H₅⁴⁺ as an irregular cluster: a two-sided bound from Temple's inequality, with the next level bounded by Sturmians

An electron moves around these fixed nuclei, with positions (x, y, z) in bohr:
  1: charge 1 at (0.3, 0.4, −1)
  2: charge 1 at (−0.5, 0.7, 0.4)
  3: charge 1 at (0.9, 0.4, 0.5)
  4: charge 1 at (0.6, −1.1, 0)
  5: charge 1 at (−1.3, −0.4, 0)
E is the ground-state energy. In atomic units, without the constant repulsion between the nuclei, H = −∇²/2 + V, where V is the sum over the nuclei of −(charge)/(distance from the nucleus). Write Δ for ∇².
A variational calculation with many Gaussians gives E ≈ −3.2300 (computed). It guides the search, but the proof does not rely on it. The task is to bound E from both sides, without a basis set. Proved bounds are rounded outwards at each step, and the window comes from the printed bounds.

Let E₁ be the next level. On these states (H − E)(H − E₁) ≥ 0, as no level lies between. For a trial state with mean ⟨H⟩ < E₁ and variance σ² = ⟨H²⟩ − ⟨H⟩², that gives
  ⟨H⟩ − σ²/(E₁ − ⟨H⟩) ≤ E ≤ ⟨H⟩ (Temple's inequality).
E₁ may be replaced by a proved lower bound that is still above ⟨H⟩, but not by a variational estimate, which is too high. So first bound E₁ from below.

Let T = (k² − ∇²)/2. By the Birman–Schwinger principle, H has as many levels below −k²/2 as −kT⁻¹V has eigenvalues above k. For one nucleus of charge Z, that operator's eigenvalues are Z/n, and its eigenfunctions are the Sturmians of shell n, which are hydrogen-like orbitals that all have the exponent k. Keep the shells n ≤ N on each nucleus, and raise its other eigenvalues to Z/(N + 1). In the inner product ⟨f|T|g⟩, that gives
  −kT⁻¹V ≤ C + F,
where the number C is the sum of Z/(N + 1) over the nuclei, and F is the sum of Z(1/n − 1/(N + 1)) times the projection on each shell that is kept. F has finite rank, so its eigenvalues are those of a small matrix of the Sturmians' overlaps. These are polynomials times exponentials, such as (1 + kR) exp(−kR) for two 1s Sturmians a distance R apart. If C plus F's second largest eigenvalue on these states is at most k, then E₁ ≥ −k²/2. Here are the smallest such k, rounded up, as shells are added:
  N | size of the matrix | C | k | F's two largest eigenvalues | −k²/2, rounded down
  1 | 5 | 2.500 | 3.01 | 0.575, 0.509 | −4.54
  2 | 25 | 1.667 | 2.4 | 1.054, 0.724 | −2.88
  3 | 70 | 1.250 | 2.23 | 1.507, 0.970 | −2.49
At k = 2.23, the condition was verified in interval arithmetic, which proves E₁ ≥ −2.49.

Terms that are alike share a coefficient, and are written as sums:
  Σ is over all the nuclei
  Σ_A is over nucleus 1
  Σ_B is over nucleus 2
  Σ_C is over nucleus 3
  Σ_D is over nucleus 4
  Σ_F is over nucleus 5
  Σ_K is over the pair (2, 5), 1.4 apart
  Σ_L is over the pair (2, 3), 1.4 apart
  Σ_M is over the pair (1, 3), 1.6 apart
  Σ_N is over the pair (3, 4), 1.6 apart
  Σ_O is over the pair (1, 2), 1.6 apart
  Σ_P is over the pair (1, 4), 1.8 apart
Inside a sum, a is the electron's distance from the first nucleus and b from the second. So |∇a| = 1 and Δa = 2/a, and c = ∇a·∇b is the cosine of the angle between the directions to the two nuclei. Also r² = x² + y² + z².

Now take ψ = P, with P a combination of Slater-like functions, so that Hψ = VP − ΔP/2. The variance is the mean square of Hψ/ψ − ⟨H⟩, the deviation of the local energy. The tables of regions show where that is large, but do not steer the search. Each round scans a fixed list of functions, with exponents and constants sized from the variational calculation, skipping any that are nearly combinations of those in use. Of the candidates that do not raise ⟨H⟩ too far, it keeps the one that gives the least σ². The others shown are sampled afterwards, favouring a low σ² or ⟨H⟩ but leaving out near-ties with the one kept. These rounds are only computed, and the last state is then treated rigorously.

Using the computed E, draw an exponent at random near 0.9√(−2E), and round it. Start with equal orbitals on all the nuclei, P = Σ(exp(−2.2a)).
Then ⟨H⟩ ≈ −2.93 and σ² ≈ 3.7. Temple's correction is about 3.7/0.44 ≈ 8.4.

Round 1. The variance comes from these regions:
  region | probability | share of σ² | mean deviation there
  within 0.5 of nucleus 1 | 6% | 17% | 1.6
  within 0.5 of nucleus 2 | 7% | 15% | 1.1
  within 0.5 of nucleus 3 | 6% | 16% | 1.3
  within 0.5 of nucleus 4 | 5% | 19% | 2.0
  within 0.5 of nucleus 5 | 6% | 19% | 1.9
  elsewhere | 70% | 14% | −0.7
Some of the candidates have these Laplacians:
  f = Σ_O((a − b) exp(−2.2a)), Δf = Σ_O((2/a − 2/b − 8.8 + 4.4b/a + 4.84a − 4.84b + 4.4c) exp(−2.2a)).
  f = exp(−2.2√(3 + r²)), Δf = (4.84r²/(3 + r²) + 2.2r²/((3 + r²)√(3 + r²)) − 6.6/√(3 + r²)) exp(−2.2√(3 + r²)).
  f = Σ_L(ab exp(−2a − 2b)), Δf = Σ_L((2a/b + 2b/a − 8a − 8b + 2c + 8ab − 4ac − 4bc + 8abc) exp(−2a − 2b)).
  f = Σ_O(ab exp(−1.1a − 1.1b)), Δf = Σ_O((2a/b + 2b/a − 2.2a(2 + c) − 2.2b(2 + c) + 2c + 2.42ab(1 + c)) exp(−1.1a − 1.1b)).
With the coefficients that minimize σ² for each of the 90 candidates, the results include:
  function | its coefficient | ⟨H⟩ | σ²
  Σ_O((a − b) exp(−2.2a)) | 0.35 | −2.954 | 3.23
  exp(−2.2√(3 + r²)) | 81 | −3.207 | 0.0758
  Σ_L(ab exp(−2a − 2b)) | 21 | −3.091 | 1.33
  Σ_O(ab exp(−1.1a − 1.1b)) | 4.9 | −3.026 | 0.562
Keep exp(−2.2√(3 + r²)). Rounded, P = Σ(exp(−2.2a)) + 80 exp(−2.2√(3 + r²)).
Then ⟨H⟩ ≈ −3.21 and σ² ≈ 0.076. Temple's correction is about 0.076/0.72 ≈ 0.11.

Round 2. The variance comes from these regions:
  region | probability | share of σ² | mean deviation there
  within 0.5 of nucleus 1 | 3% | 7% | −0.24
  within 0.5 of nucleus 2 | 4% | 17% | −0.5
  within 0.5 of nucleus 3 | 4% | 10% | −0.37
  within 0.5 of nucleus 4 | 3% | 8% | −0.05
  within 0.5 of nucleus 5 | 2% | 12% | within ±0.05
  in between | 83% | 45% | 0.05
  over 2 from every nucleus | 1% | 1% | 0.37
Some of the candidates have these Laplacians:
  f = Σ_K(exp(−2.2a − 1.1b)), Δf = Σ_K((−4.4/a − 2.2/b + 1.21(5 + 4c)) exp(−2.2a − 1.1b)).
  f = Σ_F(exp(−2.2a)/(1 + a)), Δf = Σ_F((−4.4/(a(1 + a)) + 4.84/(1 + a) − 2/(a(1 + a)²) + 4.4/(1 + a)² + 2/(1 + a)³) exp(−2.2a)).
  f = Σ_L(exp(−1.1a − 1.1b)), Δf = Σ_L((−2.2/a − 2.2/b + 2.42(1 + c)) exp(−1.1a − 1.1b)).
  f = Σ_K((a − b) exp(−2.2a)), Δf = Σ_K((2/a − 2/b − 8.8 + 4.4b/a + 4.84a − 4.84b + 4.4c) exp(−2.2a)).
  f = Σ_M(exp(−0.44a − 1.76b)), Δf = Σ_M((−0.88/a − 3.52/b + 0.1936(17 + 8c)) exp(−0.44a − 1.76b)).
  f = Σ_N(b² exp(−2.2a)), Δf = Σ_N((6 − 4.4b²/a + 4.84b² − 8.8bc) exp(−2.2a)).
With the coefficients that minimize σ² for each of the 89 candidates, the results include:
  function | its coefficient | ⟨H⟩ | σ²
  Σ_K(exp(−2.2a − 1.1b)) | 1.8 | −3.210 | 0.0643
  Σ_F(exp(−2.2a)/(1 + a)) | −0.21 | −3.208 | 0.0689
  Σ_L(exp(−1.1a − 1.1b)) | 3.0 | −3.215 | 0.0558
  Σ_K((a − b) exp(−2.2a)) | −0.10 | −3.208 | 0.0731
  Σ_M(exp(−0.44a − 1.76b)) | 0.60 | −3.210 | 0.0720
  Σ_N(b² exp(−2.2a)) | no gain (meaning under about 1%)
Keep Σ_L(exp(−1.1a − 1.1b)). Rounded, P = Σ(exp(−2.2a)) + 80 exp(−2.2√(3 + r²)) + 3 Σ_L(exp(−1.1a − 1.1b)).
Then ⟨H⟩ ≈ −3.216 and σ² ≈ 0.056. Temple's correction is about 0.056/0.73 ≈ 0.077.

Round 3. The variance comes from these regions:
  region | probability | share of σ² | mean deviation there
  within 0.5 of nucleus 1 | 3% | 11% | −0.39
  within 0.5 of nucleus 2 | 5% | 10% | −0.25
  within 0.5 of nucleus 3 | 5% | 6% | −0.11
  within 0.5 of nucleus 4 | 2% | 8% | −0.16
  within 0.5 of nucleus 5 | 2% | 12% | −0.1
  in between | 82% | 51% | 0.04
  over 2 from every nucleus | 1% | 2% | 0.35
Some of the candidates have these Laplacians:
  f = x² exp(−4√(1 + r²)), Δf = (2 + 16r²x²/(1 + r²) + 4r²x²/((1 + r²)√(1 + r²)) − 28x²/√(1 + r²)) exp(−4√(1 + r²)).
  f = Σ_K(exp(−1.1a − 1.1b)/(a + b)), Δf = Σ_K((−2.2/(a(a + b)) − 2.2/(b(a + b)) + 2.42(1 + c)/(a + b) − 2/(a(a + b)²) − 2/(b(a + b)²) + 4.4(1 + c)/(a + b)² + 4(1 + c)/(a + b)³) exp(−1.1a − 1.1b)).
  f = Σ_D(exp(−4a)), Δf = Σ_D((16 − 8/a) exp(−4a)).
  f = Σ_O((b − a) exp(−2.2b)), Δf = Σ_O((−2/a + 2/b − 8.8 + 4.4a/b − 4.84a + 4.84b + 4.4c) exp(−2.2b)).
  f = Σ_P(exp(−1.1a − 2.2b)), Δf = Σ_P((−2.2/a − 4.4/b + 1.21(5 + 4c)) exp(−1.1a − 2.2b)).
With the coefficients that minimize σ² for each of the 88 candidates, the results include:
  function | its coefficient | ⟨H⟩ | σ²
  x² exp(−4√(1 + r²)) | 43 | −3.219 | 0.0431
  Σ_K(exp(−1.1a − 1.1b)/(a + b)) | 1.7 | −3.217 | 0.0483
  Σ_D(exp(−4a)) | −0.10 | −3.216 | 0.0540
  Σ_O((b − a) exp(−2.2b)) | −0.061 | −3.215 | 0.0550
  Σ_P(exp(−1.1a − 2.2b)) | no gain
Keep x² exp(−4√(1 + r²)). Rounded, P = Σ(exp(−2.2a)) + 80 exp(−2.2√(3 + r²)) + 3 Σ_L(exp(−1.1a − 1.1b)) + 40x² exp(−4√(1 + r²)).
Then ⟨H⟩ ≈ −3.218 and σ² ≈ 0.043. Temple's correction is about 0.043/0.73 ≈ 0.059.

Round 4. The variance comes from these regions:
  region | probability | share of σ² | mean deviation there
  within 0.5 of nucleus 1 | 3% | 17% | −0.4
  within 0.5 of nucleus 2 | 5% | 13% | −0.27
  within 0.5 of nucleus 3 | 5% | 4% | −0.08
  within 0.5 of nucleus 4 | 2% | 9% | −0.18
  within 0.5 of nucleus 5 | 2% | 9% | −0.10
  in between | 82% | 46% | 0.04
  over 2 from every nucleus | 1% | 2% | 0.34
Some of the candidates have these Laplacians:
  f = Σ_M(b² exp(−2.2a)), Δf = Σ_M((6 − 4.4b²/a + 4.84b² − 8.8bc) exp(−2.2a)).
  f = Σ_C(a exp(−4a)), Δf = Σ_C((2/a − 16 + 16a) exp(−4a)).
  f = Σ_A(a² exp(−2.2a)), Δf = Σ_A((6 − 13.2a + 4.84a²) exp(−2.2a)).
  f = Σ_K(a² exp(−2.2b)), Δf = Σ_K((6 − 4.4a²/b + 4.84a² − 8.8ac) exp(−2.2b)).
  f = Σ_B(a³ exp(−2.2a)), Δf = Σ_B((12a − 17.6a² + 4.84a³) exp(−2.2a)).
  f = Σ_L((a − b)² exp(−1.1a − 1.1b)), Δf = Σ_L((4(a − b)/a − 2.2(a − b)²/a − 4(a − b)/b − 2.2(a − b)²/b + 4(1 − c) + 2.42(1 + c)(a − b)²) exp(−1.1a − 1.1b)).
With the coefficients that minimize σ² for each of the 87 candidates, the results include:
  function | its coefficient | ⟨H⟩ | σ²
  Σ_M(b² exp(−2.2a)) | no gain
  Σ_O(ab exp(−1.1a − 1.1b)) | −1.1 | −3.220 | 0.0373
  Σ_C(a exp(−4a)) | 0.25 | −3.219 | 0.0422
  Σ_A(a² exp(−2.2a)) | −0.58 | −3.219 | 0.0389
  Σ_K(a² exp(−2.2b)) | −0.097 | −3.220 | 0.0396
  Σ_B(a³ exp(−2.2a)) | −0.32 | −3.221 | 0.0392
  Σ_L((a − b)² exp(−1.1a − 1.1b)) | 0.21 | −3.219 | 0.0420
Keep Σ_O(ab exp(−1.1a − 1.1b)). Rounded, P = Σ(exp(−2.2a)) + 90 exp(−2.2√(3 + r²)) + 3 Σ_L(exp(−1.1a − 1.1b)) + 40x² exp(−4√(1 + r²)) − Σ_O(ab exp(−1.1a − 1.1b)).
Then ⟨H⟩ ≈ −3.220 and σ² ≈ 0.038. Temple's correction is about 0.038/0.73 ≈ 0.052.

Round 5. The variance comes from these regions:
  region | probability | share of σ² | mean deviation there
  within 0.5 of nucleus 1 | 3% | 16% | −0.31
  within 0.5 of nucleus 2 | 5% | 9% | −0.19
  within 0.5 of nucleus 3 | 5% | 4% | −0.09
  within 0.5 of nucleus 4 | 2% | 10% | −0.21
  within 0.5 of nucleus 5 | 2% | 10% | −0.12
  in between | 82% | 50% | 0.04
  over 2 from every nucleus | 1% | 1% | 0.20
Some of the candidates have these Laplacians:
  f = Σ_K(exp(−2.2a)/(3 + b)), Δf = Σ_K((−4.4/(a(3 + b)) + 4.84/(3 + b) − 2/(b(3 + b)²) + 4.4c/(3 + b)² + 2/(3 + b)³) exp(−2.2a)).
  f = Σ_L(exp(−1.1a − 2.2b)), Δf = Σ_L((−2.2/a − 4.4/b + 1.21(5 + 4c)) exp(−1.1a − 2.2b)).
  f = Σ_O((a + b) exp(−1.1a − 1.1b)), Δf = Σ_O((2/a − 2.2(a + b)/a + 2/b − 2.2(a + b)/b − 4.4(1 + c) + 2.42(1 + c)(a + b)) exp(−1.1a − 1.1b)).
  f = Σ_K((b² − a²) exp(−6b)), Δf = Σ_K((12a²/b − 36b − 36a² + 24ac + 36b²) exp(−6b)).
With the coefficients that minimize σ² for each of the 86 candidates, the results include:
  function | its coefficient | ⟨H⟩ | σ²
  Σ_K(exp(−2.2a)/(3 + b)) | 0.57 | −3.2205 | 0.0366
  Σ_L(exp(−1.1a − 2.2b)) | no gain
  Σ_O((a + b) exp(−1.1a − 1.1b)) | 2.3 | −3.2249 | 0.0285
  Σ_F(exp(−2.2a)/(1 + a)) | −0.11 | −3.2205 | 0.0361
  Σ_K((b² − a²) exp(−6b)) | 0.043 | −3.2205 | 0.0348
Keep Σ_O((a + b) exp(−1.1a − 1.1b)). Rounded, P = Σ(exp(−2.2a)) + 90 exp(−2.2√(3 + r²)) + 3 Σ_L(exp(−1.1a − 1.1b)) + 50x² exp(−4√(1 + r²)) − 2.2 Σ_O(ab exp(−1.1a − 1.1b)) + 2 Σ_O((a + b) exp(−1.1a − 1.1b)).
Then ⟨H⟩ ≈ −3.225 and σ² ≈ 0.029. Temple's correction is about 0.029/0.74 ≈ 0.039.
In one more round, the best candidate cuts σ² by less than 13%, so stop here.

For the last state kept, integration with interval arithmetic on boxes, with separate bounds at the nuclei and far away, gives −3.2261 ≤ ⟨H⟩ ≤ −3.2242 and σ² ≤ 0.0293. Temple's correction is at most 0.0293/0.734 ≤ 0.0400, which proves −3.2661 ≤ E ≤ −3.2242, a window of 0.042.